Weighted Anderson clusters for a spin-(½, 2, ½, 3/2, ½) Heisenberg strip with five sites, two triangles and one square per cell

Each cell n ∈ ℤ has spins aₙ, bₙ, cₙ, dₙ and fₙ of lengths ½, 2, ½, 3/2 and ½ (ħ = 1), and

H = Σₙ [aₙ·bₙ + aₙ·cₙ + bₙ·cₙ + bₙ·dₙ + cₙ·dₙ + cₙ·fₙ + dₙ·aₙ₊₁ + fₙ·aₙ₊₁].

Bound the ground-state energy per cell, e, by sharing each coupling among its copies in a finite cluster, equally and then optimally.

Gaps come from the printed, rounded bounds.

If the translates of K add up to H, then e is at least K's lowest level. All bounds are verified and rounded outwards. On the consecutive sites a₁, b₁, c₁, d₁, f₁, a₂ (written a₁…a₂), equal shares give

K = a₁·b₁ + a₁·c₁ + b₁·c₁ + b₁·d₁ + c₁·d₁ + c₁·f₁ + d₁·a₂ + f₁·a₂.

The lowest sectors of K begin at −7.7383 for total spin ½ (10 multiplets), −6.704 for 3/2 (15), −4.715 for 5/2 (15) and −1.765 for 7/2 (11). So e ≥ −7.739.

On a₁…b₂, equal shares give

K = (1/2) (a₁·b₁ + a₂·b₂) + a₁·c₁ + b₁·c₁ + b₁·d₁ + c₁·d₁ + c₁·f₁ + d₁·a₂ + f₁·a₂.

The lowest sectors of K begin at −6.796 for total spin ½ (30 multiplets), −7.436 for 3/2 (51), −7.261 for 5/2 (56) and −6.411 for 7/2 (47). So e ≥ −7.436.

The lowest multiplet has ⟨a₁·b₁⟩ = −1.34 and ⟨a₂·b₂⟩ = −1.10. To first order, moving part of a positive coupling to a copy with a higher mean raises the level. Optimizing and rounding gives

K = 0.4 a₁·b₁ + 0.6 a₂·b₂ + a₁·c₁ + b₁·c₁ + b₁·d₁ + c₁·d₁ + c₁·f₁ + d₁·a₂ + f₁·a₂.

The lowest sectors of K begin at −6.908 for total spin ½, −7.420 for 3/2, −7.273 for 5/2 and −6.470 for 7/2. So e ≥ −7.420. This cluster's −7.419 in the table below uses the shares before rounding.

Matrix-product states of bond dimension χ give e ≤ −6.476 (χ = 2), −6.872 (χ = 4), −7.206 (χ = 8), −7.226 (χ = 16) and −7.239 (χ = 32 to 48). For 9 of the 15 clusters tried, picked by their results, the table has the lower bound with equal shares, that level's total spin, and the bound with optimized shares. A gap is the distance to −7.239 as a fraction of |e| ≈ 7.239.

cluster | spins | states | equal shares | total spin | gap | optimized | gap | time
a₁…a₂ | 6 | 320 | −7.739 | ½ | 6.9% | −7.739 | 6.9% | 0.02 s
f₁…a₃ | 7 | 640 | −7.695 | 1 | 6.3% | −7.691 | 6.2% | 0.04 s
c₁…d₂ | 7 | 1280 | −8.476 | 1 | 17% | −7.592 | 4.9% | 0.05 s
d₁…f₂ | 7 | 1280 | −7.636 | 2 | 5.5% | −7.636 | 5.5% | 0.01 s
a₁…b₂ | 7 | 1600 | −7.436 | 3/2 | 2.7% | −7.419 | 2.5% | 0.03 s
b₁…c₂ | 7 | 1600 | −8.061 | ½ | 11% | −7.428 | 2.6% | 0.02 s
a₁…c₂ | 8 | 3200 | −8.312 | 1 | 15% | −7.348 | 1.5% | 0.08 s
f₁…c₃ | 9 | 6400 | −8.291 | ½ | 15% | −7.348 | 1.5% | 0.2 s
a₁…f₂ | 10 | 25600 | −7.573 | 0 | 4.6% | −7.338 | 1.4% | 1 s

So −7.338 ≤ e ≤ −7.239. The lower bound comes from the row a₁…f₂, by a separate certificate that is not printed. The cluster f₁…a₃, which cuts c₁·f₁, d₁·a₂ on the left and a₃·b₃, a₃·c₃ on the right, leaves an optimized gap of 0.452, which is 2.5 times the 0.180 of a₁…b₂, which cuts d₀·a₁, f₀·a₁ on the left and a₂·c₂, b₂·c₂, b₂·d₂ on the right. On a₁…c₂ optimizing gains 0.964. With the rest kept equal, reweighting aₙ·bₙ alone recovers 9% of the unrounded gain; aₙ·cₙ alone, 28%; bₙ·cₙ alone, 93% (separate gains need not add up).

On a₁…f₂, the rounded shares below, listed from left to right, prove e ≥ −7.339. This cluster's −7.338 in the table above uses the shares before rounding. At the optimum, some state of the lowest level gives all copies of a term one mean. The means are uncertified.

term | copies' means at equal shares | new shares | common mean at the optimum | trial state
aₙ·bₙ | −1.46, −0.91 | 0.14, 0.86 | −1.255 | −1.247
aₙ·cₙ | −0.20, 0.02 | 0.4, 0.6 | −0.112 | −0.085
bₙ·cₙ | 0.65, −0.41 | 0.78, 0.22 | 0.289 | 0.242
bₙ·dₙ | −4.05, −4.45 | 0.87, 0.13 | −4.264 | −4.240
cₙ·dₙ | −0.69, 0.19 | 0.86, 0.14 | −0.355 | −0.331
cₙ·fₙ | −0.59, −0.69 | 1, 0 | −0.681 | −0.682
dₙ·aₙ₊₁ | −0.96 | 1 | −0.790 | −0.725
fₙ·aₙ₊₁ | −0.31 | 1 | −0.169 | −0.172

With coupling J on fₙ·aₙ₊₁, the cluster a₁…b₂ has these rounded best shares. The upper bounds use χ ≤ 16.

J | equal-share bound | shares of aₙ·bₙ | e ≥ | e ≤
0.25 | −7.320 | 0.4, 0.6 | −7.309 | −7.151
0.5 | −7.342 | 0.4, 0.6 | −7.329 | −7.164
1.5 | −7.593 | 0.4, 0.6 | −7.574 | −7.336
2 | −7.802 | 0.4, 0.6 | −7.779 | −7.491